Bounds on the inversion barrier of GeH₃

GeH₃ has three equal bonds from Ge, spaced evenly about the z axis at the polar angle ∠HGez, one of them in the yz plane. The geometries, and the symmetries whose lowest states are wanted, are (each labelled in its own group):
∠HGez | Ge–H | state | configuration
72° | 1.55 Å | ²A′ in Cs | 7a₁² 5e⁴ 8a₁¹
80° | 1.53 Å | ²A′ in Cs | 7a₁² 5e⁴ 8a₁¹
90° | 1.52 Å | ²B₂ in C₂v | 8a₁² 9a₁² 4b₁² 4b₂¹

At each geometry Ĥ is the Coulomb Hamiltonian of 7 electrons (28 more are frozen) in 7 orbitals: the highest occupied orbitals of restricted Hartree–Fock in cc-pVTZ, and the virtual combinations that complete the STO-3G space by largest overlap. Its rounded integrals define a finite-basis problem, not the continuum one. Bound the energy differences, in mEh, from k Lanczos steps on each Hartree–Fock (HF) determinant. Bounds are rounded outwards. Widths are taken from the printed bounds; other table entries, intermediate steps and diagnostics use unrounded values.

As exceptions, Ritz differences, bounds on differences and percentages based on them come from bounds that are already rounded. The percentage after “at least” is rounded down.

Count each spectrum from its own HF energy (−2077.106 Eh at 72°), so that the first Lanczos element is a₁ = 0. Later diagonal elements are a_k, and off-diagonal ones b_k. β is the second level rounded down, proved by an untimed Cholesky factorization of the whole matrix with its lowest state lifted. Percentages are the largest uncertified weights of excitations.
∠HGez | HF energy | states | second level | β | largest part of b₁² | b₁ | a₂ | b₂
72° | 0 | 404 | 91% 5e → 8a₁ | 185 | 27% 5e² → 6e² | 217.89 | 1233.24 | 373.00
80° | 5.00944 | 404 | 92% 5e → 8a₁ | 209 | 27% 5e² → 6e² | 220.84 | 1246.20 | 383.40
90° | 13.67785 | 188 | 80% 9a₁ → 10a₁ | 407 | 12% 8a₁ 9a₁ → 10a₁ 11a₁ | 226.06 | 1236.39 | 403.18

The lowest Ritz value U is an upper bound, and Temple's U − σ²/(β − U) a lower one. Lehmann's, the best from the same moments, is the lowest level after adding the diagonal element that makes β an eigenvalue. Take k = 2. At 72°, U = 1233.24/2 − √(1233.24²/4 + 217.89²) ≈ −37.36, with the residual σ = 373.00×37.36/√(217.89² + 37.36²) = 63.04, so Temple gives −37.36 − 63.04²/222.36 ≈ −55.3. Lehmann's extra element is 185 + 373.00²/(1233.24 − 185 + 217.89²/185) = 291.6, which gives −53.8. At 90°, U = 1236.39/2 − √(1236.39²/4 + 226.06²) ≈ −40.04, with the residual σ = 403.18×40.04/√(226.06² + 40.04²) = 70.32, so Temple gives −40.04 − 70.32²/447.04 ≈ −52. Lehmann's extra element is 407 + 403.18²/(1236.39 − 407 + 226.06²/407) = 577.2, which gives −49.8.

To enclose the difference between 90° and 72° (uncertified, 9.959), start from that of the HF energies, add a bound on the first one's correlation energy, and subtract the opposite bound on the second's. The correlation energies shown use Lehmann's bound:
k | ms | correlation, 72° | correlation, 90° | Ritz difference (no bound) | Temple | Lehmann | width/difference
1 | 0.4 | [−256.7, 0] | [−125.6, 0] | 13.7 | [−112.0, 270.4] | [−112.0, 270.4] | 38
2 | 0.6 | [−53.8, −37.3] | [−49.8, −40.0] | 11.0 | [−0.2, 29.0] | [1.1, 27.5] | 2.7
3 | 0.7 | [−41.3, −39.4] | [−44.3, −42.7] | 10.38 | [8.3, 12.6] | [8.7, 12.3] | 0.36
4 | 0.8 | [−40.13, −39.71] | [−43.70, −43.28] | 10.11 | [9.36, 10.67] | [9.68, 10.53] | 0.085
6 | 1 | [−39.840, −39.811] | [−43.550, −43.526] | 9.96 | [9.924, 10.006] | [9.938, 9.992] | 0.0054
8 | 1 | [−39.821, −39.818] | [−43.539, −43.537] | 9.96 | [9.956, 9.963] | [9.956, 9.962] | 0.00060

Against the uncertified −39.819 and −43.538, the printed upper bounds at k = 4 are off by 0.109 and 0.258, which cancel to 0.149 in their difference. In the enclosure they add, along with Lehmann's 0.311 and 0.162, to 0.84 before its own rounding. The first row to prove that 90° lies above 72° is k = 2. Correlation within this space lowers the difference by at least 27%.

∠HGez | largest weights (uncertified) | correlation, k = 8 | above 72° | kJ/mol | CCSD(T), kJ/mol
72° | 97% ROHF | [−39.821, −39.818] | 0 | 0 | 0
80° | 96% ROHF | [−40.704, −40.699] | [4.123, 4.132] | [10.82, 10.85] | 8.9
90° | 96% ROHF | [−43.539, −43.537] | [9.956, 9.962] | [26.13, 26.16] | 22.3

No other symmetry of the same spin in this space falls below these bounds. So in this model any path from 72° through the 90° geometry climbs at least 26.13 kJ/mol; other paths are not bounded. The last column, uncertified, correlates the valence electrons in all of cc-pVTZ. It puts 90° 15% below the middle of its interval, an effect of the small space that the bounds do not cover.